Quantum Max Cut on a graph with 7 vertices and 9 edges

On 7 qubits, hᵢⱼ = (1 − SWAPᵢⱼ)/2 projects on a singlet. Bound the top eigenvalue λ of Σ hᵢⱼ over the 9 edges 1–2, 1–5, 2–3, 3–4, 3–5, 4–5, 5–6, 5–7, 6–7.

Bounds are rounded outwards (lower ones down, upper ones up). Percentages come from the printed bounds, and the share of λ that the matching achieves is rounded down.

Any state's score bounds λ from below. A maximum cut, {1,3,4,6,7} | {2,5}, misses 3–4, 6–7, and scores 7/2 as a product state. Singlets on the matching 1–5, 3–4, 6–7 leave 1/4 on the other edges, and score 3 + 6/4 = 4.5.

From above, a star of d edges has Σh ≤ (d+1)/2, so the positive parts of 2⟨h⟩ − 1 form a fractional matching. Its dual, yᵢ + yⱼ ≥ 1 with y = 1/2 on every vertex, gives λ ≤ (9 + 3.5)/2 = 6.25.

Squares of Hermitian operators are nonnegative, and expand by h² = h and {hᵢⱼ, hᵢₖ} = (hᵢⱼ + hᵢₖ − hⱼₖ)/2.
  (4 − 2h₁₂ − 3h₁₅)² = 16 − 9h₁₂ − 12h₁₅ − 3h₂₅, weight 7
  (4 − 2h₁₂ − 3h₂₃)² = 16 − 9h₁₂ − 12h₂₃ − 3h₁₃, weight 7
  (4 − 3h₂₃ − 2h₃₄ − h₃₅)² = 16 − 10.5h₂₃ − 8h₃₄ − 4.5h₃₅ − 3h₂₄ − 1.5h₂₅ − h₄₅, weight 4
  (4 − 3h₁₅ − h₃₅ − 2h₄₅)² = 16 − 10.5h₁₅ − 4.5h₃₅ − 8h₄₅ − 1.5h₁₃ − 3h₁₄ − h₃₄, weight 4
  (3 − 2(h₃₄ + h₃₅ + h₄₅))² = 9 − 6(h₃₄ + h₃₅ + h₄₅), weight 15
  (3 − 2(h₅₆ + h₅₇ + h₆₇))² = 9 − 6(h₅₆ + h₅₇ + h₆₇), weight 21
The weighted sum is ≥ 0, with constant 7×16 + 7×16 + 4×16 + 4×16 + 15×9 + 21×9 = 676. Dropping non-edges, each coefficient of −h should reach 126:
  1–2: 2×7×9 = 126
  1–5: 7×12 + 4×10.5 = 126
  2–3: 7×12 + 4×10.5 = 126
  3–4: 4×8 + 4×1 + 15×6 = 126
  3–5: 2×4×4.5 + 15×6 = 126
  4–5: 4×1 + 4×8 + 15×6 = 126
  5–6, 5–7: 21×6 = 126
  6–7: 21×6 = 126
So λ ≤ 676/126 < 5.3651.

Diagonalization certifies 5.08870 ≤ λ ≤ 5.08871. Measured from the lower end, the stars are 23% off and these squares 5.4%. At level k of a hierarchy, a semidefinite program finds the best sum of squares of degree-k polynomials in Paulis or swaps:
  Pauli level 1 (16 moments): λ ≤ 6.6533, 31% off
  swap level 1 (81 moments): λ ≤ 5.1141, 0.50% off
  Pauli level 2 (81 moments): λ ≤ 5.0955, 0.13% off
  swap level 2 (141 moments, 0.7 s): λ ≤ 5.08871, <0.001% off

Uncertified ⟨h⟩ at swap level 1 (in brackets, the top eigenstate), for one edge of each symmetry class: 0.65 (0.64) on 1–2, 0.79 (0.79) on 1–5, 0.79 (0.79) on 2–3, 0.39 (0.36) on 3–4, 0.59 (0.64) on 3–5, 0.39 (0.36) on 4–5, 0.27 (0.25) on 5–6, 0.96 (1.00) on 6–7. The relaxation puts 4.064 on the 10 pairs within {1…5}, where a total spin ≥ 1/2 allows (5 − 1)(5 + 3)/8 = 4. That constraint alone gives 5.0899, closing 95% of the gap. Summed before rounding, the relaxation puts 3.614 on 1–2, 1–5, 2–3, 3–4, 3–5, 4–5, whose top eigenvalue is ≈ 3.589. That constraint alone gives 5.08871, closing over 99% of the gap.

Total spin 7/2 scores 0. For each lower total spin S, the top eigenvalue, and its bound from swap level 1 with ⟨hS²⟩ = S(S+1)⟨h⟩ imposed:
  S = 5/2, irrep [6,1], dimension 7 − 1 = 6: 3.071; bound 3.071
  S = 3/2, irrep [5,2], dimension 21 − 7 = 14: 4.524; bound 4.537
  S = 1/2, irrep [4,3], dimension 35 − 21 = 14: x/2 ≈ 5.089, where x³ − 23x² + 170x − 402 = 0; bound 5.102
Only S = 1/2 has a bound reaching λ.

By the printed squares alone, the matching achieves 4.5/5.3651 ≥ 83.8% of λ.